Width of the third band of the optical superlattice −1.5 cos 2x − 0.5 cos 4x − cos 8x

An atom on the infinite line has H = −d²/dx² + V with V = −1.5 cos 2x − 0.5 cos 4x − cos 8x, of period π, in recoil units. Bound the width of band 3, counting the lowest as 1.

Bounds are rounded outwards (lower ones down, upper ones up). Percentages, and bounds on the width for this V, come from the printed numbers.

V is even, so by Floquet theory gap n lies between the levels aₙ and bₙ that grow out of cos nx and sin nx. Band 3 runs from max(a₂, b₂) to min(a₃, b₃), and bounding all four as below shows that these are b₂ and a₃. Adding the amplitudes gives V ≥ v = −3.

b₂ is the lowest level among sin 2x, sin 4x, sin 6x, …, where
V sin 2x = 0.25 sin 2x − 0.75 sin 4x + 0.25 sin 6x − 0.5 sin 10x
V sin 4x = −0.75 sin 2x + 0.5 sin 4x − 0.75 sin 6x − 0.25 sin 8x − 0.5 sin 12x
V sin 6x = 0.25 sin 2x − 0.75 sin 4x − 0.75 sin 8x − 0.25 sin 10x − 0.5 sin 14x
Twice the mean of f(H − E)g, for f and g up to sin 6x, is the matrix

  [4.25 − E, −0.75, 0.25]
  [−0.75, 16.5 − E, −0.75]
  [0.25, −0.75, 36 − E]

At E = 4.203 its pivots in Gaussian elimination (exact in sign) are 0.0470, 0.329 and −1.44. As one is negative, min–max gives b₂ < 4.203. On the omitted waves H − E ≥ q² + v − E, where q ≥ 8 is the wave number. So the Schur complement is at least the matrix minus Σ uuᵀ/(q² + v − E), with u each wave's column of couplings. For the lower bound take E = 4.2:

omitted | u | denominator
sin 8x | (0, −0.25, −0.75) | 64 − 3 − 4.2 = 56.8
sin 10x | (−0.5, 0, −0.25) | 100 − 3 − 4.2 = 92.8
sin 12x | (0, −0.5, 0) | 144 − 3 − 4.2 = 136.8
sin 14x | (0, 0, −0.5) | 196 − 3 − 4.2 = 188.8

The entries that change are
(1, 1): 0.05 − 0.25/92.8 ≈ 0.047306
(1, 3): 0.25 − 0.125/92.8 ≈ 0.248653
(2, 2): 12.3 − 0.0625/56.8 − 0.25/136.8 ≈ 12.297072
(2, 3): −0.75 − 0.1875/56.8 ≈ −0.753301
(3, 3): 31.8 − 0.5625/56.8 − 0.0625/92.8 − 0.25/188.8 ≈ 31.788099

The pivots become 0.0473, 0.406 and 5.46. As none is negative, b₂ ≥ 4.2.

a₃ is the second level among cos x, cos 3x, cos 5x, …, where
V cos x = −0.75 cos x − cos 3x − 0.25 cos 5x − 0.5 cos 7x − 0.5 cos 9x
V cos 3x = −cos x − 1.25 cos 5x − 0.25 cos 7x − 0.5 cos 11x
V cos 5x = −0.25 cos x − 1.25 cos 3x − 0.75 cos 7x − 0.25 cos 9x − 0.5 cos 13x
Up to cos 5x the matrix is

  [0.25 − E, −1, −0.25]
  [−1, 9 − E, −1.25]
  [−0.25, −1.25, 25 − E]

At E = 9.021 its pivots are −8.77, 0.0930 and −0.0554. As two are negative, a₃ < 9.021. For the lower bound take E = 9.016:

omitted | u | denominator
cos 7x | (−0.5, −0.25, −0.75) | 49 − 3 − 9.016 = 36.984
cos 9x | (−0.5, 0, −0.25) | 81 − 3 − 9.016 = 68.984
cos 11x | (0, −0.5, 0) | 121 − 3 − 9.016 = 108.984
cos 13x | (0, 0, −0.5) | 169 − 3 − 9.016 = 156.984

The entries that change are
(1, 1): −8.766 − 0.25/36.984 − 0.25/68.984 ≈ −8.776384
(1, 2): −1 − 0.125/36.984 ≈ −1.003380
(1, 3): −0.25 − 0.375/36.984 − 0.125/68.984 ≈ −0.261952
(2, 2): −0.016 − 0.0625/36.984 − 0.25/108.984 ≈ −0.019984
(2, 3): −1.25 − 0.1875/36.984 ≈ −1.255070
(3, 3): 15.984 − 0.5625/36.984 − 0.0625/68.984 − 0.25/156.984 ≈ 15.966292

The pivots become −8.78, 0.0947 and 0.130. As only one is negative, a₃ ≥ 9.016.

So 4.813 ≤ a₃ − b₂ ≤ 4.821. With other numbers of waves in each sector:

waves | b₂ | a₃ | uncertainty/width | time
2 | [4.2001, 4.2043] | [8.99, 9.12] | 2.8% | 3 ms
3 | [4.2002, 4.2030] | [9.0167, 9.0207] | 0.14% | 3 ms
4 | [4.2002, 4.2030] | [9.0168, 9.0192] | 0.11% | 2 ms
5 | [4.2003480, 4.2003567] | [9.0168, 9.0192] | 0.050% | 3 ms
6 | [4.20034824, 4.20034829] | [9.016932, 9.016944] | 0.00025% | 2 ms

The width therefore lies in [4.81658371, 4.81659576], about 96% of the free value 9 − 4. Against a₃ ≈ 9.016933 (from a more precise calculation), the upper bound from three waves, 9.020684, is 0.003751 too high and the lower one, 9.016755, is 0.000178 too low. Using the smallest denominator throughout would leave it 0.004606 too low. Aronszajn's projection of V − v on the same waves leaves it 0.000134 too low.

A band's Wannier function is centred on x = 0 if its two edges have the same parity, and on π/2 otherwise (Kohn, Zak). Certified with up to 24 waves, and rounded outwards:

band | bottom | top | centre
1 | a₀ ≥ −0.3064 | a₁ ≤ 0.1220 | 0
2 | b₁ ≥ 1.7048 | a₂ ≤ 3.9733 | π/2
3 | b₂ ≥ 4.2003 | a₃ ≤ 9.0170 | π/2
4 | b₃ ≥ 9.0265 | a₄ ≤ 15.5256 | π/2
5 | b₄ ≥ 16.5122 | b₅ ≤ 24.9800 | 0

Changing one amplitude:

amplitude of cos 8x | width of band 3
1 | [4.75, 4.76]
0 | [4.79, 4.80]
−0.5 | [4.81, 4.82]
−1 | [4.81, 4.82]
−2 | [4.74, 4.75]
−3 | [4.65, 4.66]